20 + 4 unequal charges on the sphere S² with the Riesz repulsion 1/r²

24 classical particles lie on the unit sphere in ℝ³: 20 of kind A with charge q = 1 and 4 of kind B with charge q = 10. A pair at chord distance r has the energy qq′ times 1/r². Enclose the lowest total energy E₀.

Bounds are rounded outwards (lower ones down, upper ones up). Unless stated otherwise, gaps come from the printed bounds.

With t = x·y = 1 − r²/2, two unit charges have f(t) = 1/(2 − 2t). The zonal polynomials of S² are P₁ = t, P₂ = (3t² − 1)/2, P₃ = (5t³ − 3t)/2, P₄ = (35t⁴ − 30t² + 3)/8, … By the addition theorem, Σ_ij z_i z_j P_k(t_ij) ≥ 0 for any weights z.

First take z = q. Then any h = Σ c_k P_k ≤ f with c₁, c₂, … ≥ 0 gives E₀ ≥ [3600c₀ − 420h(1)]/2, as Σq = 60 and Σq² = 420. That is the Delsarte–Yudin problem for M = 60/7 ≈ 8.571 equal particles. If their low multipoles vanished, a particle's partners would have Σ t^j = M⟨t^j⟩ − 1, with the uniform average ⟨t^j⟩, that is −1, 1.8571, −1, 0.7143, … The best h of degree m touches f at the nodes t of their Gauss or Radau rule, with weights w, and proves 210 Σ w f. The table uses the unrounded t and w.
m | t (w) | f(t) | lower bound
1 | −0.132 (7.57) | 0.4417 | 702
2 | −1 (1.76), 3/23 (5.81) | 0.2500, 0.5750 | 794
3 | −0.704 (3.11), 0.266 (4.46) | 0.2934, 0.6816 | 830

A single h touches f at the same t for all pairs, whatever their charges. Instead give pairs of the kinds a and b their own h_ab = c_ab + Σ G_k[a, b] P_k ≤ f. If the matrices G_k are positive semidefinite, each multipole term T_k = ½ Σ_ij q_i q_j G_k[a_i, a_j] P_k(t_ij) is nonnegative, and E is a constant plus Σ_pairs qq′(f − h_ab) + Σ T_k. A certificate of degree 4, checked in interval arithmetic, is
h_AA = 0.826 + 1.304 P₁ + 1.199 P₂ + 0.926 P₃ + 0.453 P₄
h_AB = 0.7539 + 0.89 P₁ + 0.585 P₂ + 0.267 P₃ + 0.067 P₄
h_BB = 0.6389 + 0.608 P₁ + 0.286 P₂ + 0.077 P₃ + 0.01 P₄
The G_k pass an exact positivity test, with determinants 0.00073, 0.00069, 1.3×10⁻⁵, 4.1×10⁻⁵. The constant is qq′c_ab for each pair, less ½q² Σ_k G_k[a, a] for each particle:
E₀ ≥ 190 × 0.826 + 800 × 0.7539 + 600 × 0.6389 − 10 × 3.882 − 200 × 0.981 = 908.38.

Semidefinite programs give the best certificates. The middle columns are the dual optimum's nearest shell with at least 0.05 partners, as t (partners), and are uncertified.
degree | A around A | A around B | B around B | lower bound | seconds
1 | 0.073 (19) | −0.081 (20) | −0.26 (3) | 710 | 0.04
2 | 0.416 (12.72) | 0.202 (16.63) | −0.089 (2.2) | 817 | 0.08
4 | 0.729 (7.85) | 0.398 (10.52) | −0.042 (2.24) | 909.0 | 0.1
6 | 0.799 (4.34) | 0.488 (10.32) | −0.09 (1.02) | 935.4 | 0.2
8 | 0.828 (3.18) | 0.529 (9.22) | −0.333 (3) | 945.41 | 0.3
13 | 0.827 (3.11) | 0.54 (8.73) | −0.333 (3) | 946.40 | 0.6
22 | 0.827 (3.11) | 0.541 (8.7) | −0.333 (3) | 946.42 | 0.9

The best of 800 numerical descents (point group C2v) has its nearest pairs in these ranges (up to four in a row).
pairs | t (partners) | energy of all such pairs
A around A | 0.86 to 0.82 (2.9), 0.69 (0.4), 0.52 to 0.35 (3.1), 0.2 (0.4) | 170.212
A around B | 0.58 to 0.51 (8), 0.29 (1), 0.12 to 0.08 (3), 0.01 (0.5) | 549.713
B around B | −0.04 (0.5), −0.38 to −0.4 (2.5) | 228.760
So 946.42 ≤ E₀ ≤ 948.69. Relative to the upper bound, the gap is 13% with a single h of degree 3, and with matrices 25% at degree 1, 14% at 2, 4.2% at 4, 1.4% at 6, 0.35% at 8, 0.24% at 13 and 0.24% at 22.

From unrounded values, the last gap comes from f − h on AB pairs (19%), f − h on AA pairs (19%), f − h on BB pairs (18%), T₇ (12%) and other terms, each no larger (32% in all). In the degree-22 certificate, the top eigenvectors of G₁, G₂, …, times the charges, weight a B 5.82, 4.03, 2.36, 0.88, −0.3, −1.08, −1.39, −1.18 times as much as an A, against the charge ratio 10.